Inner projections for two electrons on a sphere

Two electrons on the surface of a sphere in ℝ³ have H = −½(∇₁² + ∇₂²) + V, with V = 2/r along the chord r, for unit radius. For a radius of 2 bohr the energy is E/4 hartree. E is the lowest level of symmetry ¹S, whose states are functions of r alone.

Bounds are rounded outwards (lower ones down, upper ones up). Gaps come from the printed numbers.

Write the state as f(r) times the free state with orbital momenta 0 and 0. On f, H = K + V, and means ⟨…⟩ have the weight r on [0, 2]. Here Krᵏ = ¼k(k + 2) rᵏ − k² rᵏ⁻², so Kr = −1/r + (3/4)r and Kr² = −4 + 2r². Its levels are 0, 2, 6, … ⟨Krᵏ⟩ = 0 and ⟨r⟩ = 4/3 give ⟨r⁻¹⟩ = 1, ⟨r²⟩ = 2, ⟨r³⟩ = 16/5, ⟨r⁴⟩ = 16/3 and ⟨r⁵⟩ = 64/7.

Schwarz's inequality gives V ≥ |g⟩⟨g|/⟨g²/V⟩ for any g. Choosing g = (K − ε)f makes this weaker repulsion solvable: it lifts as many of K's levels above ε as the quadratic form G = ⟨fg⟩ + ⟨g²/V⟩ has negative directions. Try f = 1 + 2r, with Kf = −2/r + (3/2)r and 1/V = r/2:
⟨f²⟩ = ⟨1 + 4r + 4r²⟩ = 1 + 16/3 + 8 = 43/3
⟨f Kf⟩ = ⟨−2/r − 4 + (3/2)r + 3r²⟩ = −2 − 4 + 2 + 6 = 2
⟨rf²⟩ = ⟨r + 4r² + 4r³⟩ = 4/3 + 8 + 64/5 = 332/15
⟨rf Kf⟩ = ⟨−2 − 4r + (3/2)r² + 3r³⟩ = −2 − 16/3 + 3 + 48/5 = 79/15
⟨r(Kf)²⟩ = ⟨4/r − 6r + (9/4)r³⟩ = 4 − 8 + 36/5 = 16/5.
So G ≈ 3.6000 − 19.600ε + 11.067ε², negative from 0.208 to 1.563. Hence E ≥ 1.562. This f has the exact cusp, so (K + V)f = 4 + (3/2)r, with mean 1.58140 and variance 0.0457. Temple's bound with the free level 2 is 1.472.

At ε = 1.567, one level must be lifted:
f = 1 + 2.1r + 0.51r²
g = −2.1/r − 3.607 − 1.7157r + 0.22083r²
⟨fg⟩ ≈ ⟨−2.1/r − 8.017 − 10.3614r − 5.22171r² − 0.411264r³ + 0.112623r⁴⟩ ≈ −35.0910
⟨g²/V⟩ ≈ ⟨2.205/r + 7.5747 + 10.1082r + 5.72479r² + 0.675279r³ − 0.378878r⁴ + 0.0243829r⁵⟩ ≈ 35.0700.
G ≈ −0.0210 < 0, so E ≥ 1.567. Bazley's projection on 1, 2, 4, 8 and 16 of K's eigenfunctions gives 1.500, 1.543, 1.557, 1.5635 and 1.5659.

Building f from the first n of 1, r, r², …, with Rayleigh–Ritz in the same, encloses E. Gaps are relative to V's shift of this level, about 1.57.
n | lower | upper | gap | time
2 | 1.5629 | 1.5725 | 0.61% | 10 ms
3 | 1.567817 | 1.567840 | 0.0015% | 10 ms
4 | 1.56783492 | 1.56783523 | 2.0×10⁻⁵% | 10 ms
6 | 1.56783518244 | 1.56783518261 | 1.1×10⁻⁸% | 20 ms
So 1.56783518244 ≤ E ≤ 1.56783518261.